Lower bounds from spin-reflection positivity for a Möbius ladder with 3 rungs in the attractive Hubbard model

The six sites have one orbital each, and the nine bonds are 1–2–3–4–5–6, 1–4, 1–6, 2–5 and 3–6. The Hamiltonian is H = −t Σ hᵢⱼ + U Σ nᵢ↑nᵢ↓, where hᵢⱼ = Σσ (c†ᵢσ cⱼσ + h.c.) hops along a bond. Here t = 1 and U = −8, so energies are in units of t.

E(N) is the lowest energy of this finite lattice model with N electrons. We certify E(4) and its even neighbours.

Bounds are rounded outwards (lower ones down, upper ones up), unless marked ≈. Differences and percentages come from the printed numbers.

Every multiplet of 4 electrons has a state with two of each spin. Its amplitudes form a 15×15 matrix W, indexed by the up and down occupations a and b. H acts as L(W) = TW + WT + D∘W, where T is the one-body operator for two spinless fermions, ∘ multiplies entries and D(a, b) = −8a·b. So D is minus a Gram matrix.

Replacing a Hermitian W by |W| can't raise that term and changes no other, so some lowest state has W₀ ⪰ 0 (Lieb). If W ≻ 0 and L(W) ⪰ eW, then E(4) tr(W₀W) = tr(W₀L(W)) ≥ e tr(W₀W). This matrix form of Barta's bound needs only 15×15 factorizations for 225 amplitudes. The one-electron levels are ±3 and 0 (four times). W = 1 has L(W) = 2T − 16, so the lowest two give e ≈ 2×(−3.000) − 16 = −22.000. The best determinant found gives −17.48238 and a converged Lanczos vector −18.22210. Errors below are measured from the latter, as shares of the correlation energy between the two, 0.73972.

The matrix exp(−βT) is a number-projected BCS state, and multiplying its entries by exp(−gD), a Gutzwiller factor, keeps it positive. With tr W² = 1 and δ = 10⁻⁷ added to the diagonal, the largest e and the Rayleigh quotient bracket E(4) (a dash is below −100):

β | g = 0 | g = 0.05 | g = 0.1 | g = 0.2 | g = 0.3
0.1 | [−20.1, −17.48] | [−20.6, −17.0] | [−21.1, −16.7] | [−21.6, −16.3] | [−21.8, −16.1]
0.2 | [−18.85, −18.09] | [−19.6, −17.78] | [−20.2, −17.36] | [−21.1, −16.6] | [−21.6, −16.3]
0.3 | [−24.8, −18.06] | [−18.75, −18.11] | [−19.6, −17.76] | [−20.8, −16.9] | [−21.4, −16.4]
0.5 | [−55, −17.28] | [−21.7, −18.11] | [−18.66, −18.134] | [−20.2, −17.34] | [−21.2, −16.6]
1 | [–, −15.8] | [−28.1, −17.49] | [−21.1, −18.140] | [−19.7, −17.68] | [−20.9, −16.9]
2 | [–, −15.3] | [−32, −17.1] | [−22.5, −18.04] | [−19.5, −17.76] | [−20.8, −16.9]

The best lower bound here, at β = 0.5 and g = 0.1, errs by 59%, and the best upper bound, at β = 1 and g = 0.1, by 11%. Lanczos vectors grown from W = 1 needn't be positive, so δ is tuned for their lower bounds.

steps | least eigenvalue of W | δ | E(4) ≥ | error | E(4) ≤ | error
4 | 0.1 | 0.03 | −18.63 | 55% | −18.191 | 4.2%

After 5 Lanczos steps, W's eigenvalues begin 0.428, 0.428, 0.428, 0.428 and 0.220. With δ = 10⁻⁷ it proves −18.22211 ≤ E(4) ≤ −18.22210, in <0.01 s. Other sectors go the same way.

N | size of W | free electrons | E(N) ≥ | E(N) ≤ | E(N) − E(N − 2)
2 | 6 | −6.000 | −9.6696 | −9.6695 | –
4 | 15 | −6.000 | −18.2222 | −18.2221 | [−8.5527, −8.5525]
6 | 20 | −6.000 | −26.4493 | −26.4492 | [−8.2272, −8.2270]
8 | 15 | −6.000 | −34.2222 | −34.2221 | [−7.7730, −7.7728]

So at N = 4 the next pair costs 0.3253 to 0.3257 more than the last, against 0.000 for free electrons.